Building Bazley's bound for ¹A′, ³A′ and ³A″ in LiH₂³⁺ (triangle with sides R and 3R/2 at 120°, R = 1.25 bohr)

Two electrons move in the continuum around fixed nuclei: H(1) is a distance R from Li and H(2) is 3R/2 from it, at an angle of 120°, where R = 1.25. In atomic units Ĥ = h₁ + h₂ + 1/r₁₂, with h = −∇²/2 − 1/r_H(1) − 3/r_Li − 1/r_H(2). Energies omit the nuclear repulsion, 3/1.25 + 3/1.875 + 1/2.724 ≈ 4.367. The point group is Cs, with H(1) at (1.23, 0, 0), Li at (0.03, −0.33, 0) and H(2) at (−1.31, 0.99, 0). In each of the sectors ¹A′ (totally symmetric), ³A′ and ³A″ (transforming like z), the levels are E₀ ≤ E₁ ≤ …, with each multiplet counted once. Which configurations carry the lower bound on E₀?

Bounds are rounded outwards (lower ones down, upper ones up). Gaps and percentages come from the printed numbers.

The states of h below −0.59 are counted by the eigenvalues above 1 of its Birman–Schwinger kernel. Expanding that in 1950 Sturmians, with a bound on the rest, shows that eigenvalue number 31 is at most 0.957, so there are only 30: 20×a′ + 10×a″. Gaussian orbitals |i⟩ approximate those, and 10×a′ + 4×a″ more, marked °, allow for correlation. Bounds on their residuals prove h ≥ Σ eᵢ|i⟩⟨i| − 0.59(1 − P), where P projects on all 44. These are the main ones used below, with their radius about the centre of charge, their mean inverse distance from each kind of centre (which shows where they sit) and their e:

orbital | √⟨r²⟩ | ⟨1/r_H(1)⟩ | ⟨1/r_Li⟩ | ⟨1/r_H(2)⟩ | e
1a′ | 0.658 | 0.82 | 2.99 | 0.53 | −5.847
2a′ | 1.46 | 1.39 | 0.92 | 0.44 | −2.677
3a′ | 1.56 | 0.52 | 0.81 | 1.05 | −2.512
1a″ | 1.54 | 0.63 | 0.86 | 0.48 | −2.182
4a′ | 1.9 | 0.56 | 0.85 | 0.45 | −2.043
5a′ | 2.2 | 0.50 | 0.60 | 0.78 | −1.528
2a″ | 2.5 | 0.46 | 0.48 | 0.49 | −1.310
7a′ | 2.7 | 0.48 | 0.51 | 0.39 | −1.252
3a″ | 2.6 | 0.45 | 0.48 | 0.38 | −1.228
8a′ | 3.1 | 0.48 | 0.45 | 0.35 | −1.212
4a″ | 3.3 | 0.36 | 0.44 | 0.31 | −1.103
10a′ | 3.7 | 0.33 | 0.43 | 0.28 | −1.041
10a″ | 5.8 | 0.23 | 0.26 | 0.20 | −0.659
11a″° | 3.3 | 0.56 | 0.61 | 0.42 | −0.239
25a′° | 3.0 | 0.52 | 0.66 | 1.22 | −0.178
26a′° | 2.7 | 0.70 | 0.96 | 0.45 | −0.137
14a″° | 1.5 | 0.75 | 1.68 | 0.55 | 0.465
30a′° | 1.1 | 0.98 | 3.81 | 0.53 | 2.942

Without repulsion a configuration has its bare energy, the sum of its e. A state with an electron outside P is only known to lie above −5.847 − 0.59 = −6.437, a ceiling on every bound from these orbitals. Bazley's projection restores part of the repulsion: by Cauchy–Schwarz, 1/r₁₂ is at least the operator that is (Q r₁₂ Q)⁻¹ on a set Q of configurations and 0 elsewhere, so that replacement lowers every level. A bound is set either by an eigenvalue of the matrix inside Q or by something left outside. Q starts from the lowest configuration. Each later step adds the lowest one outside if that holds the bound down, and otherwise the one that gains most at that step. The first few give a certificate: with their bare energies D on a diagonal and a rounded matrix M ≥ Q r₁₂ Q, completing squares in D + M⁻¹ − x leaves as many negative ones as there are eigenvalues below x. That is done with the exact M⁻¹ and shown rounded, without terms under 0.0005, and rounding M and x can leave it a little below the table's row for the same configurations. The conclusions use each table's last row, and not these short certificates.

¹A′ has 30·31/2 (a′⊗a′) + 14·15/2 (a″⊗a″) = 570 configurations. From above, 256 correlated Gaussians give −9.9723, which leaves 1.7217 to recover from bare (1a′)².

added to Q | its bare energy | bound set by | E₀ ≥ | recovered
(1a′)² | −5.847 − 5.847 = −11.694 | Q's matrix | −10.327 | 79.4%
1a′ 4a′ | −5.847 − 2.043 = −7.890 | Q's matrix | −10.306 | 80.6%
1a′ 30a′° | −5.847 + 2.942 = −2.905 | Q's matrix | −10.287 | 81.7%
1a′ 3a′ | −5.847 − 2.512 = −8.359 | Q's matrix | −10.271 | 82.7%
1a′ 2a′ | −5.847 − 2.677 = −8.524 | Q's matrix | −10.257 | 83.5%
1a′ 10a′ | −5.847 − 1.041 = −6.888 | Q's matrix | −10.250 | 83.9%
1a′ 25a′° | −5.847 − 0.178 = −6.025 | Q's matrix | −10.241 | 84.4%
all 570 |  | Q's matrix | −10.088 | 93.3%

For the first three, with x = −10.289:

rows of M | rows of M⁻¹, to four decimals | diagonal of D + M⁻¹ − x
0.732  −0.149  −0.095 | 1.4153  0.1400  0.1593 | 0.0103
−0.149  1.638  −0.116 | 0.1400  0.6297  0.0913 | 3.0287
−0.095  −0.116  0.946 | 0.1593  0.0913  1.0843 | 8.4683

The quadratic form is about 8.468(v₃ + 0.019v₁ + 0.011v₂)² + 3.028(v₂ + 0.046v₁)² + 0.0010v₁². Outside Q nothing is below 1a′ 2a′ at −8.524, so E₀ ≥ −10.289, against the table's −10.287.

³A′ has 30·29/2 (a′⊗a′) + 14·13/2 (a″⊗a″) = 526 configurations. From above, 256 correlated Gaussians give −7.7845, which leaves 0.7395 to recover from bare 1a′ 2a′.

added to Q | its bare energy | bound set by | E₀ ≥ | recovered
1a′ 2a′ | −5.847 − 2.677 = −8.524 | 1a′ 3a′ | −8.359 | 22.3%
1a′ 3a′ | −5.847 − 2.512 = −8.359 | 1a′ 4a′ | −7.890 | 85.7%
1a′ 4a′ | −5.847 − 2.043 = −7.890 | Q's matrix | −7.864 | 89.2%
1a′ 8a′ | −5.847 − 1.212 = −7.059 | Q's matrix | −7.855 | 90.5%
2a′ 4a′ | −2.677 − 2.043 = −4.720 | Q's matrix | −7.851 | 91.0%
1a′ 7a′ | −5.847 − 1.252 = −7.099 | Q's matrix | −7.849 | 91.3%
1a′ 26a′° | −5.847 − 0.137 = −5.984 | Q's matrix | −7.846 | 91.7%
all 526 |  | Q's matrix | −7.799 | 98.0%

For the first four, with x = −7.856:

rows of M | rows of M⁻¹, to four decimals | diagonal of D + M⁻¹ − x
1.516  −0.012  −0.027  −0.292 | 0.6727  −0.0010  0.0109  0.0669 | 0.0047
−0.012  1.734  −0.130  0.168 | −0.0010  0.5832  0.0441  −0.0333 | 0.0802
−0.027  −0.130  1.711  −0.010 | 0.0109  0.0441  0.5880  0.0006 | 0.5540
−0.292  0.168  −0.010  2.939 | 0.0669  −0.0333  0.0006  0.3488 | 1.1458

The quadratic form is about 1.146(v₄ + 0.058v₁ − 0.029v₂)² + 0.554(v₃ + 0.020v₁ + 0.080v₂)² + 0.0757(v₂ + 0.001v₁)² + 0.0006v₁². Outside Q nothing is below 1a′ 5a′ at −7.375, so E₀ ≥ −7.856, against the table's −7.855.

³A″ has 30·14 (a′⊗a″) = 420 configurations. From above, 256 correlated Gaussians give −7.3174, which leaves 0.7116 to recover from bare 1a′ 1a″.

added to Q | its bare energy | bound set by | E₀ ≥ | recovered
1a′ 1a″ | −5.847 − 2.182 = −8.029 | Q's matrix | −7.391 | 89.7%
1a′ 4a″ | −5.847 − 1.103 = −6.950 | Q's matrix | −7.379 | 91.3%
1a′ 11a″° | −5.847 − 0.239 = −6.086 | Q's matrix | −7.375 | 91.9%
1a′ 10a″ | −5.847 − 0.659 = −6.506 | Q's matrix | −7.370 | 92.6%
1a′ 14a″° | −5.847 + 0.465 = −5.382 | Q's matrix | −7.365 | 93.3%
1a″ 4a′ | −2.182 − 2.043 = −4.225 | Q's matrix | −7.362 | 93.7%
1a′ 3a″ | −5.847 − 1.228 = −7.075 | Q's matrix | −7.360 | 94.0%
all 420 |  | Q's matrix | −7.330 | 98.2%

For the first three, with x = −7.376:

rows of M | rows of M⁻¹, to four decimals | diagonal of D + M⁻¹ − x
1.568  −0.406  −0.149 | 0.6666  0.0931  0.0498 | 0.0136
−0.406  3.111  −0.379 | 0.0931  0.3400  0.0528 | 0.7660
−0.149  −0.379  2.704 | 0.0498  0.0528  0.3800 | 1.6700

The quadratic form is about 1.670(v₃ + 0.030v₁ + 0.032v₂)² + 0.764(v₂ + 0.120v₁)² + 0.0011v₁². Outside Q nothing is below 1a′ 2a″ at −7.157, so E₀ ≥ −7.376, against the table's −7.375.

Taking out of the full Q every configuration with an orbital of one symmetry lowers the bounds by:

orbitals | ¹A′ | ³A′ | ³A″
a′ | 1.606 (to bare (1a′)²) | 0.725 (to bare 1a′ 2a′) | 0.699 (to bare 1a′ 1a″)
a″ | 0.023 | 0.004 | 0.699 (to bare 1a′ 1a″)

The full bounds took 37 s. In the vector that attains each (uncertified), the slack comes from the projected repulsion and from replacing h by e. Those two parts reach from the unrounded bound up to that vector's own true energy, and so need not add up to the gap to the Gaussians' upper bound. That gap is also given relative to the ionization energy (the ion's ground energy, from a separate trial function, less this level's upper bound: −5.843 + 9.972 = 4.129 for ¹A′, −5.843 + 7.784 = 1.941 for ³A′, −5.843 + 7.317 = 1.474 for ³A″).

sector | leading weights | true − projected repulsion | ⟨h₁ + h₂⟩ − bare | gap
¹A′ | (1a′)² 0.978, 1a′ 3a′ 0.0057, 1a′ 4a′ 0.0048 | 1.6272 − 1.5104 = 0.1168 | 0.0133 | 0.1157 (2.8%)
³A′ | 1a′ 2a′ 0.977, 1a′ 8a′ 0.0078, 1a′ 5a′ 0.0037 | 0.6987 − 0.6915 = 0.0072 | 0.0105 | 0.0145 (0.75%)
³A″ | 1a′ 1a″ 0.958, 1a′ 4a″ 0.025, 1a′ 3a″ 0.0068 | 0.6549 − 0.6485 = 0.0064 | 0.0082 | 0.0126 (0.85%)